Which excitation classes a density-matrix bound needs: 1H-tetrazole (CH₂N₄), (8e, 8o)

The model geometry is planar Cs, with these bond lengths in Å: C–N1 1.30; C–N4 1.35; N1–N2 1.33; N2–N3 1.26; N3–N4 1.34; C–H1 1.07; N4–H2 1.01. Angles: N1–C–N4 108°, N3–N4–C 107°, H1–C–N4 125°, H2–N4–C 131°. H is the Coulomb Hamiltonian of 8 electrons in the 8 natural orbitals of a ¹A′ CASSCF/def2-SVP solution, with 14 inner orbitals (13 a′, 1 a″) kept full. This finite model is defined by its integrals in double precision, and its lower bounds say nothing about the continuum.

Orbitals (Cs labels; main atomic weights):
1 (a′): σ(N4–H2); N4 2p 45%, H2 1s 33%
2 (a′): σ(N2–N3); N2 2p 43%, N3 2p 42%
3 (a″): π(C–N1, N1–N2); N1 2p 50%, N2 2p 30%
4 (a″): π(N2–N3); N3 2p 45%, N2 2p 24%
5 (a″): π*(N2–N3); N2 2p 43%, N3 2p 42%
6 (a″): π*(C–N); C 2p 49%, N1 2p 36%
7 (a′): σ*(N2–N3); N2 2p 33%, N3 2p 30%, N3 2s 16%
8 (a′): σ*(N4–H2); H2 1s 58%, N4 2p 22%

The determinant Φ with occupations |22220000⟩ lies at −256.5463 hartree. E is H's lowest singlet eigenvalue, in millihartree (mEh) from there, and −E will be called the correlation energy. If operators are sorted by whether each index is filled or empty in Φ, which classes tighten the lower bound?

Energy bounds are rounded outwards (lower ones down, upper ones up). The gaps and percentages that follow come from the printed numbers.

⟨H⟩ is linear in the one- and two-electron density matrices (the moments), so its minimum under conditions that every state obeys is a lower bound, here certified in interval arithmetic. The minimizing moments are called the optimum. With annihilators a, occupations n = a†a and their total N, ⟨B†B⟩ ≥ 0 for any linear combination B of monomials aa (D), a†a† (Q) or a†a (G). For aaa (T1) or a†aa (T2), the three-electron terms cancel in ⟨B†B + BB†⟩ ≥ 0. The moments are spin-invariant, and obey the sum rules ⟨X(N − 8)⟩ = ⟨XS_z⟩ = 0 for X = 1 or a†a.

Full CI (900 ¹A′ functions) gives a state Ψ with the leading weights |22220000⟩ 0.918, |22202000⟩ 0.016, |22020200⟩ 0.011, |22110200⟩ 0.010, |21211010⟩ 0.0084, |02220002⟩ 0.0063 and occupations 1.984, 1.977, 1.945, 1.925, 0.070, 0.060, 0.023, 0.016. Ψ proves E ≤ −115.385 and is numerically exact, so a lower bound's gap to that is its own slack. DQG gives E ≥ −124.79 in 0.4 s, a gap of 9.405 mEh, or 8.2% of the correlation energy.

Write o for an annihilator on the filled orbitals 1, 2, 3 and 4, and v for one on the empty 5, 6, 7 and 8. The column Φ has ⟨B†B⟩, or ⟨B†B + BB†⟩, in Φ for a monomial B on distinct spin orbitals. Moments are uncertified. Barring one class of monomials from the B of DQG gives:
class | monomials | Φ | E ≥ without it | factor on the gap
oo (D) | C(8,2) = 28 | 1 | −127.26 | ×1.26
ov (D) | 8×8 = 64 | 0 | −125.57 | ×1.08
vv (D) | C(8,2) = 28 | 0 | −127.33 | ×1.27
o†o† (Q) | C(8,2) = 28 | 0 | −128.04 | ×1.35
o†v† (Q) | 8×8 = 64 | 0 | −125.58 | ×1.08
v†v† (Q) | C(8,2) = 28 | 1 | −128.01 | ×1.34
o†o (G) | 8×8 = 64 | 0 | −212.9 | ×10.4
o†v (G) | 8×8 = 64 | 0 | −399 | ×30.2
v†o (G) | 8×8 = 64 | 1 | −385 | ×28.7
v†v (G) | 8×8 = 64 | 0 | −217.7 | ×10.9

Without vv, the optimum violates D, for example on orbitals 4 [π(N2–N3)], 5 [π*(N2–N3)] and 6 [π*(C–N)]. Take B₁ = a₄↓a₄↑, B₂ = a₆↓a₆↑ and B₃ = a₅↓a₅↑.
rounded mean of | Ψ | optimum
B₁†B₁ = n₄↑n₄↓ | 0.948 | 0.952
B₂†B₂ = n₆↑n₆↓ | 0.026 | 0.029
B₃†B₃ = n₅↑n₅↓ | 0.026 | 0.026
B₁†B₂ = a†₄↑a†₄↓a₆↓a₆↑ | −0.062 | −0.082
B₁†B₃ = a†₄↑a†₄↓a₅↓a₅↑ | −0.128 | −0.147
B₂†B₃ = a†₆↑a†₆↓a₅↓a₅↑ | 0.005 | −0.009
For B = B₁ + 3B₂ + 4B₃, the last column gives ⟨B†B⟩ = 0.952 + 9×0.029 + 16×0.026 − 6×0.082 − 8×0.147 − 24×0.009 = −0.255, against 0.322 in Ψ.

Without o†o†, the optimum violates Q, for example on orbitals 3 [π(C–N1, N1–N2)], 4 [π(N2–N3)] and 5 [π*(N2–N3)]. Take B₁ = a†₅↑a†₅↓, B₂ = a†₄↑a†₄↓ and B₃ = a†₃↑a†₃↓.
rounded mean of | Ψ | optimum
B₁†B₁ = (1−n₅↑)(1−n₅↓) = 1 − n₅↑ − n₅↓ + n₅↑n₅↓ | 0.956 | 0.956
B₂†B₂ = (1−n₄↑)(1−n₄↓) = 1 − n₄↑ − n₄↓ + n₄↑n₄↓ | 0.023 | 0.024
B₃†B₃ = (1−n₃↑)(1−n₃↓) = 1 − n₃↑ − n₃↓ + n₃↑n₃↓ | 0.016 | 0.015
B₁†B₂ = a₅↓a₅↑a†₄↑a†₄↓ = a†₄↑a†₄↓a₅↓a₅↑ | −0.128 | −0.150
B₁†B₃ = a₅↓a₅↑a†₃↑a†₃↓ = a†₃↑a†₃↓a₅↓a₅↑ | −0.048 | −0.081
B₂†B₃ = a₄↓a₄↑a†₃↑a†₃↓ = a†₃↑a†₃↓a₄↓a₄↑ | 0.011 | −0.001
For B = B₁ + 4B₂ + 3B₃, the last column gives ⟨B†B⟩ = 0.956 + 16×0.024 + 9×0.015 − 8×0.150 − 6×0.081 − 24×0.001 = −0.235, against 0.420 in Ψ.

Without o†v, the optimum violates G, for example on orbitals 2 [σ(N2–N3)], 4 [π(N2–N3)], 5 [π*(N2–N3)] and 7 [σ*(N2–N3)]. Take B₁ = a†₇↓a₂↓, B₂ = a†₅↑a₄↑ and B₃ = a†₂↑a₇↑.
rounded mean of | Ψ | optimum
B₁†B₁ = n₂↓(1−n₇↓) = n₂↓ − n₂↓n₇↓ | 0.987 | 0.921
B₂†B₂ = n₄↑(1−n₅↑) = n₄↑ − n₄↑n₅↑ | 0.954 | 0.905
B₃†B₃ = (1−n₂↑)n₇↑ = n₇↑ − n₂↑n₇↑ | 0.010 | 0.076
B₁†B₂ = a†₂↓a₇↓a†₅↑a₄↑ = −a†₂↓a†₅↑a₇↓a₄↑ | 0.008 | 0.001
B₁†B₃ = a†₂↓a₇↓a†₂↑a₇↑ = a†₂↑a†₂↓a₇↓a₇↑ | −0.070 | −0.255
B₂†B₃ = a†₄↑a₅↑a†₂↑a₇↑ = −a†₂↑a†₄↑a₇↑a₅↑ | −0.035 | −0.226
For B = B₁ + B₂ + 3B₃, the last column gives ⟨B†B⟩ = 0.921 + 0.905 + 9×0.076 + 2×0.001 − 6×0.255 − 6×0.226 = −0.374, against 1.417 in Ψ.

Now add one three-index class to DQG. An eigenvalue is the least value of a condition's mean square over B with coefficients of norm 1, here at the DQG optimum (– if above −10⁻⁵).
class | monomials | Φ | eigenvalue | E ≥ | gap closed
ooo (T1) | C(8,3) = 56 | 1 | – | −124.79 | 0%
oov (T1) | C(8,2)×8 = 224 | 0 | −0.0063 | −121.50 | 35%
ovv (T1) | 8×C(8,2) = 224 | 0 | −0.0060 | −121.28 | 37%
vvv (T1) | C(8,3) = 56 | 1 | – | −124.79 | 0%
o†oo (T2) | 8×C(8,2) = 224 | 0 | −0.00097 | −124.77 | 0.2%
o†ov (T2) | 8×8×8 = 512 | 0 | −0.0066 | −121.62 | 34%
o†vv (T2) | 8×C(8,2) = 224 | 1 | – | −124.79 | 0%
v†oo (T2) | 8×C(8,2) = 224 | 1 | – | −124.79 | 0%
v†ov (T2) | 8×8×8 = 512 | 0 | −0.0081 | −121.08 | 39%
v†vv (T2) | 8×C(8,2) = 224 | 0 | −0.0013 | −124.76 | 0.3%

Within v†ov, the DQG optimum violates T2, for example on orbitals 3 [π(C–N1, N1–N2)], 5 [π*(N2–N3)] and 6 [π*(C–N)]. Take B₁ = a†₅↓a₆↑a₃↑ and B₂ = a†₆↓a₆↑a₃↑ (braces are anticommutators).
rounded mean of | Ψ | DQG
{B₁†, B₁} = n₃↑(1−n₅↓)n₆↑ + (1−n₃↑)n₅↓(1−n₆↑) = n₅↓ − n₃↑n₅↓ + n₃↑n₆↑ − n₅↓n₆↑ | 0.014 | 0.011
{B₂†, B₂} = n₃↑n₆↑(1−n₆↓) + (1−n₃↑)(1−n₆↑)n₆↓ | 0.002 | 0.001
{B₁†, B₂} = −[n₃↑n₆↑ − (1−n₃↑)(1−n₆↑)]a†₆↓a₅↓ = (1 − n₃↑ − n₆↑)a†₆↓a₅↓ | 0.005 | 0.008
In the last column the cross term's size exceeds the Cauchy–Schwarz limit √(0.011×0.001) = 0.003. For B = B₁ − 2B₂, ⟨B†B + BB†⟩ = 0.011 + 4×0.001 − 4×0.008 = −0.017, against 0.002 in Ψ. Alone, this 2×2 block gives E ≥ −124.51, closing 3.0% of the gap.

Two classes in the same B also bring their cross terms. The best six of the 21 pairs within T1 or T2:
pair | their separate shares | E ≥ | gap closed
oov with ovv | 35% and 37% | −118.88 | 63%
o†ov with v†ov | 34% and 39% | −119.10 | 60%
o†ov with v†vv | 34% and 0.3% | −119.78 | 53%
o†oo with v†ov | 0.2% and 39% | −119.83 | 53%
o†vv with v†ov | 0% and 39% | −119.86 | 52%
ooo with ovv | 0% and 37% | −120.16 | 49%

Across oov and ovv, the DQG optimum violates T1, for example on orbitals 3 [π(C–N1, N1–N2)], 4 [π(N2–N3)], 5 [π*(N2–N3)] and 6 [π*(C–N)]. Take B₁ = a₆↑a₄↓a₄↑, B₂ = a₆↑a₃↓a₃↑ and B₃ = a₆↑a₅↓a₄↑.
rounded mean of | Ψ | DQG
{B₁†, B₁} = n₄↑n₄↓n₆↑ + (1−n₄↑)(1−n₄↓)(1−n₆↑) = 1 − n₄↑ − n₄↓ − n₆↑ + n₄↑n₄↓ + n₄↑n₆↑ + n₄↓n₆↑ | 0.02950 | 0.02575
{B₂†, B₂} = n₃↑n₃↓n₆↑ + (1−n₃↑)(1−n₃↓)(1−n₆↑) | 0.00765 | 0.00869
{B₃†, B₃} = n₄↑n₅↓n₆↑ + (1−n₄↑)(1−n₅↓)(1−n₆↑) | 0.00618 | 0.00600
{B₁†, B₂} = [n₆↑ + (1−n₆↑)]a†₄↑a†₄↓a₃↓a₃↑ = a†₄↑a†₄↓a₃↓a₃↑ | 0.01146 | 0.01502
{B₁†, B₃} = [n₄↑n₆↑ − (1−n₄↑)(1−n₆↑)]a†₄↓a₅↓ = −(1 − n₄↑ − n₆↑)a†₄↓a₅↓ | −0.00058 | −0.00055
{B₂†, B₃} = [n₆↑ + (1−n₆↑)]a†₃↑a†₃↓a₅↓a₄↑ = a†₃↑a†₃↓a₅↓a₄↑ | −0.00017 | 0.00149
For B = 2B₁ − 3B₂ + B₃, the last column gives ⟨B†B + BB†⟩ = 4×0.02575 + 9×0.00869 + 0.00600 − 12×0.01502 − 4×0.00055 − 6×0.00149 = −0.00417, against 0.05421 in Ψ. Alone, this 3×3 block gains next to nothing.

Across o†ov and v†ov, the DQG optimum violates T2, for example on orbitals 3 [π(C–N1, N1–N2)], 4 [π(N2–N3)], 5 [π*(N2–N3)] and 6 [π*(C–N)]. Take B₁ = a†₄↓a₅↑a₃↑, B₂ = a†₃↓a₅↑a₃↑ and B₃ = a†₆↓a₆↑a₃↑.
rounded mean of | Ψ | DQG
{B₁†, B₁} = n₃↑(1−n₄↓)n₅↑ + (1−n₃↑)n₄↓(1−n₅↑) = n₄↓ − n₃↑n₄↓ + n₃↑n₅↑ − n₄↓n₅↑ | 0.0298 | 0.0278
{B₂†, B₂} = n₃↑(1−n₃↓)n₅↑ + (1−n₃↑)n₃↓(1−n₅↑) | 0.0089 | 0.0058
{B₃†, B₃} = n₃↑n₆↑(1−n₆↓) + (1−n₃↑)(1−n₆↑)n₆↓ | 0.0023 | 0.0006
{B₁†, B₂} = −[n₃↑n₅↑ − (1−n₃↑)(1−n₅↑)]a†₃↓a₄↓ = (1 − n₃↑ − n₅↑)a†₃↓a₄↓ | −0.0155 | −0.0131
{B₁†, B₃} = [n₃↑ + (1−n₃↑)]a†₅↑a†₆↓a₆↑a₄↓ = a†₅↑a†₆↓a₆↑a₄↓ | 0.0000 | −0.0004
{B₂†, B₃} = [n₃↑ + (1−n₃↑)]a†₅↑a†₆↓a₆↑a₃↓ = a†₅↑a†₆↓a₆↑a₃↓ | 0.0000 | −0.0010
For B = B₁ + 2B₂ + B₃, the last column gives ⟨B†B + BB†⟩ = 0.0278 + 4×0.0058 + 0.0006 − 4×0.0131 − 2×0.0004 − 4×0.0010 = −0.0056, against 0.0057 in Ψ. Alone, this 3×3 block gives E ≥ −124.75, closing 0.4% of the gap.

From the best pair, classes are added according to the eigenvalue that they expose at the last optimum.
added | eigenvalue | spin-adapted operators | E ≥ | gap over −E | DQG gap closed | seconds
oov, ovv | −0.0070 | 176 | −118.88 | 3.0% | 63% | 0.7
vvv | −0.0019 | 200 | −117.76 | 2.1% | 75% | 0.6
o†vv, v†ov | −0.0020 | 480 | −117.53 | 1.9% | 77% | 1.2
o†ov | −0.00096 | 672 | −117.42 | 1.8% | 78% | 2.5
o†oo | −0.0011 | 760 | −116.350 | 0.84% | 90% | 3.3
v†vv | −0.00030 | 848 | −115.935 | 0.48% | 94% | 4.7
v†oo | −0.00015 | 936 | −115.709 | 0.28% | 97% | 4.8
ooo | not calculated | 960 | −115.709 | 0.28% | 97% | 7.1

With 18% of the operators, oov and ovv bring 65% of what all of T1 and T2 bring.